Zero-range trimers of one atom each of ⁸⁷Rb, ⁵³Cr and ²³Na

One atom each of ⁸⁷Rb, ⁵³Cr and ²³Na are at rest in the continuum, with orbital angular momentum L = 0. Units are such that ħ²/2m = 23/87, 23/53 and 1. The ⁸⁷Rb–²³Na and ⁵³Cr–²³Na pairs alone have zero-range s-wave forces, which act only while the third particle's wave number q is below Λ = 1. The scattering length is a₁ = −20, −100, −3000, ∞, 5000, 200 or 10 for the first, with a₂ = ∞. Enclose the trimers' energies E = −B.

Bounds and ranges are rounded outwards (lower ends down, upper ends up), with λ and each entry of Schur's maximum rounded up. Percentage excesses and successive ratios come from the printed bounds.

Counting levels. Below the dimer threshold, the number of levels under −B equals the number of eigenvalues above 1 of the Skorniakov–Ter-Martirosian kernel K(q, q′) on 0 < q < Λ (Birman–Schwinger). With k = ħ²/2m, a pair ij and its spectator l have kinetic energy κp² + νq², where κ = kᵢ + kⱼ and ν = kₗ + kᵢkⱼ/κ, and d(q) is the pair's inverse scattering amplitude. Passing a particle k from a pair κ to a pair κ′ contributes w/(π sin φ) times the Legendre function Q₀(z) = artanh(1/z), where sin φ = k/√(κκ′) and w counts the exchanges:
⁸⁷Rb–²³Na has κ = 110/87 and ν ≈ 0.6431, so d₁(q) = √(0.5086q² + (87/110)B) − 1/a₁;
⁵³Cr–²³Na has κ = 76/53 and ν ≈ 0.5670, so d₂(q) = √(0.3954q² + (53/76)B) − 1/a₂;
w = 1 and sin φ ≈ 0.7427 give K₁₂ ≈ 0.4286 Q₀[((76/53)q² + (110/87)q′² + B)/(2qq′)]/√(d₁(q) d₂(q′)).
K is symmetric, and its other blocks vanish. These decimals are rounded, and everything is calculated from the unrounded κ, ν and sin φ.

Scale invariance. At B = 1/a = 0 and without the cut-off, each block multiplies q^(is − 1/2) by 2w sinh(φs)/[s sin 2φ cosh(πs/2)], with q measured in units of √κ. At s = 0 these form the matrix [0, 1.6831; 1.6831, 0], whose top eigenvalue is at most λ = 1.684. It falls to 1 at s₀ ∈ [0.75880, 0.75881], so when every a is infinite there is an Efimov tower, with energy ratios tending to exp(2π/s₀) ≈ 3.95×10³. Since Q₀ is positive and falls as B grows, Schur's test rules out levels below −B if d(q) ≥ λq√(ν/κ) for all q < Λ. Take a₁ = 200, where the threshold is at B ≈ 3.161×10⁻⁵. The worst q is Λ, so B ≤ max of κ(λΛ√(ν/κ) + 1/a)² − νΛ², that is of 1.20 and 1.05.

Sharper tests. A trace of K² or K⁴ below 1 also excludes levels. For two-sided bounds, K is interpolated at n Gauss points on each of about 8 panels (more at shallower depths). Analyticity bounds the error in the Hilbert–Schmidt norm by a δ ∝ 3⁻ⁿ, and no eigenvalue moves by more. For the lowest level:
test | B ≥ | B ≤ | its excess over the best lower bound | time
Schur's test | – | 1.20 | 29432% | <0.01 s
tr K² < 1 | – | 0.0356 | 776% | 0.06 s
tr K⁴ < 1 | – | 0.0138 | 240% | 0.07 s
n = 7, δ ≈ 0.18 | 4.5×10⁻⁵ | 0.023 | 466% | 0.1 s
n = 10, δ ≈ 0.0067 | 0.0037 | 0.0044 | 8.3% | 0.09 s
n = 14, δ ≈ 8.3×10⁻⁵ | 0.004059 | 0.004068 | 0.11% | 0.1 s
n = 19, δ ≈ 3.4×10⁻⁷ | 0.00406333 | 0.00406339 | 0.0015% | 0.2 s
At that level K's largest eigenvalues in size are about −1.000, 1.000, −0.355, 0.355 and −0.125; all but the 1 are slack in the traces. As the depth below threshold shrinks, the three highest eigenvalues rise (uncertified; the trace runs over all, unrounded):
depth | first | second | third | tr K²
0.4 | 0.2526 | 0.0184 | 0.00173 | 0.1283
0.04 | 0.6692 | 0.1422 | 0.0336 | 0.9385
0.004 | 1.001 | 0.3559 | 0.1256 | 2.294
0.0004 | 1.226 | 0.5863 | 0.2606 | 3.867
4×10⁻⁵ | 1.393 | 0.7971 | 0.4067 | 5.602
4×10⁻⁷ | 1.572 | 0.9919 | 0.5415 | 7.741
4×10⁻⁹ | 1.602 | 1.016 | 0.5572 | 8.079

The spectrum, with n = 19 (14 for the last column) and up to five levels. Depths are measured from the threshold.
a₁ | threshold B | depths of the levels | any other is shallower than
−20 | 0 | [0.0002870, 0.0002871] | 6×10⁻¹⁰
−100 | 0 | [0.002647, 0.002648] | 6×10⁻¹⁰
−3000 | 0 | [0.003526, 0.003527]; [4.445×10⁻⁷, 4.447×10⁻⁷] | 6×10⁻¹⁰
∞ | 0 | [0.0035587, 0.0035588]; [8.9924×10⁻⁷, 8.9931×10⁻⁷] | 6×10⁻¹⁰
5000 | 5.057×10⁻⁸ | [0.003578, 0.003579]; [1.194×10⁻⁶, 1.195×10⁻⁶] | 6×10⁻¹⁰
200 | 3.161×10⁻⁵ | [0.004031, 0.004032]; [1.967×10⁻⁷, 1.968×10⁻⁷] | 3×10⁻⁹
10 | 0.01264 | [0.007876, 0.007878] | 1×10⁻⁶
At a = ∞ successive ratios lie in [3957, 3958], against the limit of about 3.95×10³.